Smearing bounds for a quantum plasma of two species

Point charges Z fill space on a rigid background of charge density −3/(4πr_s³), with Coulomb forces, in Hartree units. We bound the ground-state energy per particle, ε, at r_s = 0.05, 0.2, 2 and 3.

Species | Fixed share | Z | Mass | Statistics
A | 0.1 | 2 | 1 | Bose
B | 0.9 | 5 | 5 | Fermi, two flavours

Bounds are rounded outwards (lower ones down, upper ones up), and each species' trial energy is rounded up. Gaps come from the printed numbers.

Following Lieb and Narnhofer, smear each charge over a radius R, with a share Q(y) of it within yR. By Newton's theorem that lowers the repulsion, and with the self-energies Z²α/R added the electrostatic energy is positive. Here α = (1 + ∫₀¹Q²/y² dy)/2. The background costs ZβR²/(2r_s³) more, with β = ∫₀¹y² dQ. The best R = r_s∛(Zα/β) bounds the potential energy by −cZ^(5/3)/r_s, where c = (3/2)∛(α²β).

(a) The density ∝ y³(1 + y²)(1 − y⁴) has Q = (20/13)y⁶ + (15/13)y⁸ − (12/13)y¹⁰ − (10/13)y¹², so Q²/y² = (400/169)y¹⁰ + (600/169)y¹² − (255/169)y¹⁴ − (760/169)y¹⁶ − (12/13)y¹⁸ + (240/169)y²⁰ + (100/169)y²². Then 2α = 1 + 400/1859 + 600/2197 − 17/169 − 760/2873 − 12/247 + 80/1183 + 100/3887 = 1467783552/1256756501, and β = 15/13 + 12/13 − 10/13 − 60/91 = 59/91. So ∛(α/β) = 0.9657 and c ≤ 0.9071.

(b) The density ∝ (1 + 4y³)(1 − y⁴)/y² has Q = (10/13)y + (10/13)y⁴ − (2/13)y⁵ − (5/13)y⁸, so Q²/y² = 100/169 + (200/169)y³ − (40/169)y⁴ + (100/169)y⁶ − (140/169)y⁷ + (4/169)y⁸ − (100/169)y¹⁰ + (20/169)y¹¹ + (25/169)y¹⁴. Then 2α = 1 + 100/169 + 50/169 − 8/169 + 100/1183 − 35/338 + 4/1521 − 100/1859 + 5/507 + 5/507 = 419227/234234, and β = 10/39 + 20/39 − 10/91 − 4/13 = 32/91. So ∛(α/β) = 1.365 and c ≤ 0.9832.

(c) The density ∝ (1 + 5y²)(1 − y) has Q = (4/3)y³ − y⁴ + 4y⁵ − (10/3)y⁶, so Q²/y² = (16/9)y⁴ − (8/3)y⁵ + (35/3)y⁶ − (152/9)y⁷ + (68/3)y⁸ − (80/3)y⁹ + (100/9)y¹⁰. Then 2α = 1 + 16/45 − 4/9 + 5/3 − 19/9 + 68/27 − 8/3 + 100/99 = 1973/1485, and β = 4/5 − 2/3 + 20/7 − 5/2 = 103/210. So ∛(α/β) = 1.106 and c ≤ 0.9007.

The uniform ball has α = β = 3/5 and c = 9/10, the best of these. Here ⟨Z^(5/3)⟩ = 0.1 × 3.17480 + 0.9 × 14.6201 = 13.4756, which one radius for all would raise to ∛(⟨Z²⟩²⟨Z⟩) = ∛(22.9² × 4.7) = 13.5080. Ideal Fermi seas bound the kinetic energy by (0.9 × 0.0734180)/r_s² = 0.0660762/r_s². From above, fermions take the best of a Fermi sea, a polarized one and a polarized determinant of Gaussians on a bcc lattice while bosons take a Bogoliubov state or a bcc crystal of Gaussians. The species are either mixed but independent, or apart in neutral domains, and the table has each one's energy per particle.

r_s | 0.05 | 0.2 | 2 | 3
ε ≥, uniform balls of one radius | −216.8 | −59.14 | −6.063 | −4.046
ε ≥, (a) | −218.1 | −59.47 | −6.096 | −4.068
ε ≥, (b) | −238.6 | −64.60 | −6.609 | −4.410
ε ≥, (c) | −216.4 | −59.04 | −6.053 | −4.039
ε ≥, uniform balls with R ∝ ∛Z | −216.2 | −58.99 | −6.048 | −4.036
A mixed | −6.2 (Bogoliubov) | −1.79 (Bogoliubov) | −0.341 (crystal) | −0.246 (crystal)
B mixed | −128.0 (crystal) | −48.14 (crystal) | −5.934 (crystal) | −4.020 (crystal)
ε ≤, mixed | −115.8 | −43.50 | −5.374 | −3.642
A apart | −15.3 (Bogoliubov) | −4.67 (Bogoliubov) | −0.680 (crystal) | −0.541 (crystal)
B apart | −128.9 (crystal) | −48.72 (crystal) | −6.017 (crystal) | −4.076 (crystal)
ε ≤, apart | −117.5 | −44.31 | −5.483 | −3.722
best gap/(0.9⟨Z^(5/3)⟩/r_s) | 41% | 24% | 9.3% | 7.8%